Rydberg blockade on a king's graph with vacancies (23 atoms), at detuning Δ = 3

23 atoms sit on a square grid of spacing 1 (dots are empty):
  1  2  3  .  4
  5  6  7  .  8
  9 10 11 12 13
 14 15 16 17 18
 19 20 21 22 23
A radius of 1.6 blockades 60 pairs. No such pair may be doubly excited. In units of half the Rabi frequency, H = −Σ σˣᵢ − Δk on the allowed configurations, where k counts excited atoms and Δ = 3. Bound the lowest energy E₀.

Bounds, including those on Hψ/ψ, ⟨k⟩ and the cliques' levels, are rounded outwards (lower ones down, upper ones up). Widths come from the printed bounds.

Keeping the blockade only inside the cliques {1}, {2,3,7}, {4,8}, {5,6,9,10}, {11,12,16,17}, {13}, {14,15,19,20}, {18,22,23}, {21} enlarges the space, which can only lower the energy. Each clique is then a superatom whose drive grows as √size, with lowest level −(3 + √(9 + 4×4))/2 = −4, −(3 + √(9 + 4×3))/2 > −3.792, −(3 + √(9 + 4×2))/2 > −3.562 and −(3 + √(9 + 4×1))/2 > −3.303, so E₀ ≥ −3×4 − 2×3.792 − 3.562 − 3×3.303 = −33.055.

Off-diagonal elements are ≤ 0, so E₀ ≥ min Hψ/ψ for any ψ > 0 (Barta). The N(k) configurations with k excitations leave at most F(k) atoms free to be excited. Take ψ = 1.4ᵏ. Then Hψ/ψ (last column) is lowest for an excited set that leaves the most free:
k | N | such a set | its free atoms | F | −k/1.4 − 3k − 1.4F ≥
0 | 1 | {} | {1…23} | 23 | −32.2
1 | 23 | {4} | {1,2,3,5,6,7,9…23} | 21 | −33.12
2 | 193 | {1,3} | {4,8…23} | 17 | −31.23
3 | 759 | {1,3,4} | {9…23} | 15 | −32.15
4 | 1503 | {1,3,4,9} | {11,12,13,16…23} | 11 | −30.26
5 | 1526 | {1,3,4,9,19} | {11,12,13,16,17,18,21,22,23} | 9 | −31.18
6 | 796 | {1,3,4,9,11,13} | {19…23} | 5 | −29.29
7 | 209 | {1,3,4,9,11,13,19} | {21,22,23} | 3 | −30.2
8 | 25 | {1,3,4,9,11,13,19,21} | {23} | 1 | −31.12
9 | 1 | {1,3,4,9,11,13,19,21,23} | {} | 0 | −33.43
So this ψ gives E₀ ≥ −33.43. From above, ψ = 7.3ᵏ weights the rows by N×53.29ᵏ, mostly k = 7 (4.8%), k = 8 (30.3%) and k = 9 (64.6%). The unrounded weights give ⟨k⟩ ≥ 8.591, so E₀ ≤ −(3 + 2/7.3)⟨k⟩ ≤ −28.12.

Now let ψ be any function of k. Barta gives E₀ ≥ −30.75 if every ratio r(k) = ψ(k+1)/ψ(k) has F(k)r(k) ≤ 30.75 − 3k − k/r(k−1). Rounding each down:
  r(0) = 30.75/23 → 1.336
  r(1) = (30.75 − 3 − 1/1.336)/21 → 1.285
  r(2) = (30.75 − 6 − 2/1.285)/17 → 1.364
  r(3) = (30.75 − 9 − 3/1.364)/15 → 1.303
  r(4) = (30.75 − 12 − 4/1.303)/11 → 1.425
  r(5) = (30.75 − 15 − 5/1.425)/9 → 1.36
  r(6) = (30.75 − 18 − 6/1.36)/5 → 1.667
  r(7) = (30.75 − 21 − 7/1.667)/3 → 1.85
  r(8) = (30.75 − 24 − 8/1.85)/1 → 2.425
and finally 30.75 − 27 − 9/2.425 ≈ 0.039 ≥ 0. This is a tridiagonal eigenproblem with squared off-diagonals (k+1)F(k) = 23, 42, 51, 60, 55, 54, 35, 24, 9. Rayleigh's upper bound replaces F(k) by its mean (k+1)N(k+1)/N(k), giving 23, 2²×193/23 ≈ 33.6, 3²×759/193 ≈ 35.4, 4²×1503/759 ≈ 31.7, 5²×1526/1503 ≈ 25.4, 6²×796/1526 ≈ 18.8, 7²×209/796 ≈ 12.9, 8²×25/209 ≈ 7.66, 9²×1/25 ≈ 3.24.

Barta's and Rayleigh's bounds, each optimized separately, with parameters counted after symmetry and widths relative to the 2.7482 that driving provably gains below −27:
  ψ(k), from the two tridiagonal eigenvalues (9 parameters): [−30.7407, −28.1568], 94%
  a factor per excited atom (23 parameters, 0.3 s): [−30.2975, −29.7473], 20%
  × a function of k (31 parameters, 0.3 s): [−29.8661, −29.7476], 4.3%
  × a factor per free atom (49 parameters, 3 s): [−29.7540, −29.7482], 0.21%
  eigenvector (all 5036 configurations): [−29.7483, −29.7482]

Eigenvectors also give E₀ ≥ −27.7092 at Δ = 2.75 and −31.8144 at 3.25. By concavity in Δ, the ground state's ⟨k⟩ lies between 4(29.7482 − 27.7092) = 8.156 and 4(31.8144 − 29.7482) = 8.2648. So a measurement finds the one maximum independent set with probability ≥ ⟨k⟩ − 8 ≥ 0.156 (numerically 0.44).